Ising model on the rectangular lattice, with J₁, J₂, J₄, J₅, J₇ and h

The infinite rectangular lattice consists of the integer points (x, y), with metric R² = x² + 2y². Each site has a spin σ = ±1, and H = Σ J σᵢσⱼ − Σ h σᵢ, counting each pair once, with couplings labelled by symmetry class.

class | R² | example | pairs per site
1 | 1 | (0,0) to (1,0) | 1
2 | 2 | (0,0) to (0,1) | 1
4 | 4 | (0,0) to (2,0) | 1
5 | 6 | (0,0) to (2,1) | 2
7 | 9 | (0,0) to (1,2) | 2

Bound the ground-state energy per site, E₀, for (J₁, J₂, J₄, J₅, J₇, h) = (3, −2, 1, 1, 1, 4), (10, −7, 5, 5, 4, 2), (3, 1, −1, 1, −1, 9) and (10, 4, 4, −1, 1, 17).

With spatial averages M = ⟨σ⟩ and C = ⟨σᵢσⱼ⟩, the energy per site is E = J₁C₁ + J₂C₂ + J₄C₄ + 2J₅C₅ + 2J₇C₇ − hM. An inequality that holds in every state of a small cluster can be averaged over all the cluster's symmetry images. That makes it a linear constraint on these moments in any configuration, periodic or not. Below, a, b, c, … are the values on a cluster's sites, in order, and brackets give the classes of their pairs. Each step adds a constraint that the last optimum violates, and minimizes E again. The steps were picked from a wider search, with the final certificate known.

For (3, −2, 1, 1, 1, 4), E = −4M + 3C₁ − 2C₂ + C₄ + 2C₅ + 2C₇. Term by term, E ≥ −14 at the moments (M, C₁, C₂, C₄, C₅, C₇) = (1, −1, 1, −1, −1, −1).
On the pair a (0,0), b (1,2) [in class 7], L₁ = ⟨(1−a)(1−b)⟩ = 1 − 2M + C₇ ≥ 0. It was −2 at the last optimum; now linear programming gives E ≥ −10 at (1, −1, 1, −1, −1, 1).
On (0,0), (2,0) [in class 4], L₂ = ⟨(1−a)(1−b)⟩ = 1 − 2M + C₄ ≥ 0. It was −2, but (0, −1, 1, −1, −1, −1) still reaches −10.
On the straight row a (0,0), b (1,0), c (2,0) [ab, bc in class 1; ac in 4], ⟨(a+b+c)²⟩ = 3 + 4C₁ + 2C₄ ≥ 1, as the sum is odd, so L₃ = 1 + 2C₁ + C₄ ≥ 0. It was −2; now E ≥ −8 at (1, −1, 1, 1, −1, 1).
On (0,0), (1,0) [in class 1], L₄ = ⟨(1−a)(1−b)⟩ = 1 − 2M + C₁ ≥ 0. It was −2, but (0, −1, 1, 1, −1, −1) still reaches −8.
On (0,0), (2,0), (0,1) [ac in 2; ab in 4; bc in 5], (b+c−a)² ≥ 1 gives L₅ = 1 − C₂ − C₄ + C₅ ≥ 0. It was −2; now E ≥ −7 at (0, 0, 1, −1, −1, −1).
On (0,0), (2,0), (1,2) [ab in 4; ac, bc in 7], (a+b+c)² ≥ 1 gives L₆ = 1 + C₄ + 2C₇ ≥ 0. It was −2; now E ≥ −6 at (1/3, −1/3, 1, −1/3, −1/3, −1/3).
The certificate is E + 6 = L₁ + L₂ + (3/2)L₃ + 2L₅ + (1/2)L₆, in which no term is negative. From above, a search of periodic cells suggests σ = −1 only where x ≡ 0 mod 3 (3-site cell). Per cell 2 of 3, 0 of 3, 2 of 3, 4 of 6 and 4 of 6 pairs are antiparallel, which matches the optimum, so E₀ = −6.
Relative to the ordering energy (a uniformly random configuration’s energy minus this one’s), 6, the gap went 133%, 67%, 67%, 33%, 33%, 17%, 0, and dropping one constraint reopens it to 17% (L₂), 33% (L₃), 33% (L₅) or 17% (L₆). Dropping just L₁ costs nothing. The simpler choice of σ = −1 only where x + y ≡ 0 mod 2 (2-site cell) has moments (0, −1, −1, 1, −1, −1), so the certificate's nonzero term is L₂ = 2, and it lies 2 above the lower bound.

For (10, −7, 5, 5, 4, 2), E = −2M + 10C₁ − 7C₂ + 5C₄ + 10C₅ + 8C₇. With L₁ to L₆, E ≥ −22 at (0, 0, 1, −1, −1, 0).
The certificate is E + 22 = L₂ + 5L₃ + 5L₅ + 4L₆ + 2(1 − C₂) + 5(1 + C₅). Take σ = −1 only where x ≡ 0, 1 mod 4 (4-site cell). Per cell 2 of 4, 0 of 4, 4 of 4, 8 of 8 and 4 of 8 pairs are antiparallel, which matches the optimum, so E₀ = −22.
Relative to the ordering energy, 22, dropping one constraint reopens the gap to 4.5% (L₂), 45% (L₃), 36% (L₅) or 36% (L₆). For general couplings the multipliers are h/2 on L₂, J₁/2 on L₃, (J₁ − 2J₄ + 2J₇ + h)/2 on L₅, J₇ on L₆, (2J₄ − J₁ − 2J₂ − 2J₇ − h)/2 on (1 − C₂) and (2J₄ + 4J₅ − J₁ − 2J₇ − h)/2 on (1 + C₅). Varying h alone, the proof holds for 0 ≤ h ≤ 6.

For (3, 1, −1, 1, −1, 9), E = −9M + 3C₁ + C₂ − C₄ + 2C₅ − 2C₇. With L₁ to L₆, E ≥ −12 at (1, 1, −1, 1, −1, 1).
On (0,0), (2,1) [in class 5], L₇ = ⟨(1−a)(1−b)⟩ = 1 − 2M + C₅ ≥ 0. It was −2; now E ≥ −9 at (0, −1, −1, 1, −1, 1).
On a (1,0), b (0,2), c (2,1), d (0,0) [da in 1; bc, cd in 5; ab in 7], one of a = b, b ≠ c, c ≠ d, d ≠ a must fail. Their failure rates obey (1 − C₇)/2 + 2(1 + C₅)/2 + (1 + C₁)/2 ≥ 1, or L₈ = 2 + C₁ + 2C₅ − C₇ ≥ 0. It was −2; now E ≥ −26/3 at (1/3, −1/3, −1, 1, −1/3, 1).
On (0,0), (0,1) [in class 2], L₉ = ⟨(1−a)(1−b)⟩ = 1 − 2M + C₂ ≥ 0. It was −2/3; now E ≥ −8 at (1/3, −1/3, −1/3, 1, −1/3, 1).
On (0,0), (0,1), (1,2) [ab in 2; bc in a further class 3, with R² = 3; ac in 7], (a+b−c)² ≥ 1 gives 1 + C₂ − C₇ − C₃ ≥ 0. On the rectangle a (0,0), b (1,0), c (0,1), d (1,1) [ab, cd in 1; ac, bd in 2; ad, bc in 3], ⟨(a+b+c+d−1)²⟩ = 5 − 8M + 4C₁ + 4C₂ + 4C₃ ≥ 1, so 1 − 2M + C₁ + C₂ + C₃ ≥ 0. Adding these two cancels C₃ and leaves L₁₀ = 2 − 2M + C₁ + 2C₂ − C₇ ≥ 0. It was −2/3; now E ≥ −15/2 at (1/2, 0, 0, 1, 0, 1).
The certificate is E + 15/2 = (9/4)L₄ + (1/2)L₅ + (3/2)L₇ + (3/4)L₁₀ + (1/2)(1 − C₄) + (5/4)(1 − C₇). Take σ = −1 only where 2x + y ≡ 0 mod 4 (4-site cell). Per cell 2 of 4, 2 of 4, 0 of 4, 4 of 8 and 0 of 8 pairs are antiparallel, which matches the optimum, so E₀ = −15/2.
Relative to the ordering energy, 15/2, the gap went 60%, 20%, 16%, 6.7%, 0, and dropping one constraint reopens it to 60% (L₄), 2.2% (L₅), 6.7% (L₇) or 6.7% (L₁₀). As C₂ = −(1/2)L₄ + (1/2)L₁₀ − (1/2)(1 − C₇), any configuration within ε of E₀ has −(2/5)ε ≤ C₂ ≤ (2/3)ε.

For (10, 4, 4, −1, 1, 17), E = −17M + 10C₁ + 4C₂ + 4C₄ − 2C₅ + 2C₇. With L₁ to L₁₀, E ≥ −43/3 at (1/3, −1/3, −1/3, −1/3, 1, −1/3).
On a (1,−1), b (0,0), c (1,0), d (2,0), e (0,1), f (2,1) [bc, cd in 1; ac, be, df in 2; ab, ad, ce, cf in 3; bd, ef in 4; bf, de in 5; ae, af in 7], ⟨(3a−b+c−d+3e+3f−3)²⟩ = 39 − 48M − 4C₁ − 6C₂ + 20C₄ − 12C₅ + 36C₇ ≥ 1, so L₁₁ = 19 − 24M − 2C₁ − 3C₂ + 10C₄ − 6C₅ + 18C₇ ≥ 0. It was −8/3; now E ≥ −271/19 at (5/19, −9/19, −9/19, −1/19, 1, −9/19).
On the sites of L₅, (a−b+c)² ≥ 1 gives L₁₂ = 1 + C₂ − C₄ − C₅ ≥ 0. It was −8/19; now E ≥ −379/27 at (1/3, −1/3, −1/3, −1/3, 1, −5/27).
On the sites of L₁₁, ⟨(a+3b+3c+3d−e−f−3)²⟩ = 39 − 48M + 36C₁ − 6C₂ + 20C₄ − 12C₅ − 4C₇ ≥ 1, so L₁₃ = 19 − 24M + 18C₁ − 3C₂ + 10C₄ − 6C₅ − 2C₇ ≥ 0. It was −80/27; now E ≥ −513/37 at (11/37, −15/37, −15/37, −7/37, 29/37, −15/37).
On a (0,0), b (1,0), c (2,0), d (0,1), e (1,1), add these lines, whose means follow the arrows:
  −(a + b + d + e) → −4M
  2de + ab + bc → 4C₁
  ad + be → 2C₂
  −2cd → −2C₅
  ae − ce → 0, in class 3
Over 2⁵ states the least sum is −4, so L₁₄ = 2 − 2M + 2C₁ + C₂ − C₅ ≥ 0. It was −22/37; now E ≥ −13 at (1/3, −1/3, −1/3, −1/3, 1/3, −1/3).
The certificate is E + 13 = 2L₁ + (3/2)L₂ + (5/2)L₃ + L₄ + 2L₉ + 2L₁₄. Take σ = −1 only where 2x + 3y ≡ 0, 1 mod 6 (6-site cell). Per cell 4 of 6, 4 of 6, 4 of 6, 4 of 12 and 8 of 12 pairs are antiparallel, which matches the optimum, so E₀ = −13.
Relative to the ordering energy, 13, the gap went 10%, 9.7%, 8.0%, 6.7%, 0, and dropping one constraint reopens it to 1.5% (L₂), 10% (L₃), 1.6% (L₄), 5.1% (L₉) or 6.7% (L₁₄). Dropping just L₁ costs nothing. For general couplings the multipliers are 2J₇ on L₁, (4J₄ + h − 2J₁ − 2J₂ − 8J₅ − 4J₇)/6 on L₂, (2J₁ + 2J₂ + 2J₄ + 8J₅ + 4J₇ − h)/6 on L₃, (J₁ − 2J₂ − 2J₄ + 4J₅ − 4J₇ + h)/3 on L₄, J₂ + 2J₅ on L₉ and −2J₅ on L₁₄. Varying h alone, the proof holds for 14 ≤ h ≤ 32. Above 32 the structure is beaten by σ = −1 only where x + 2y ≡ 0 mod 4 (4-site cell), with moments (1/2, 0, 0, 0, 1, 0).

The searches whose results were kept took 0.7 s.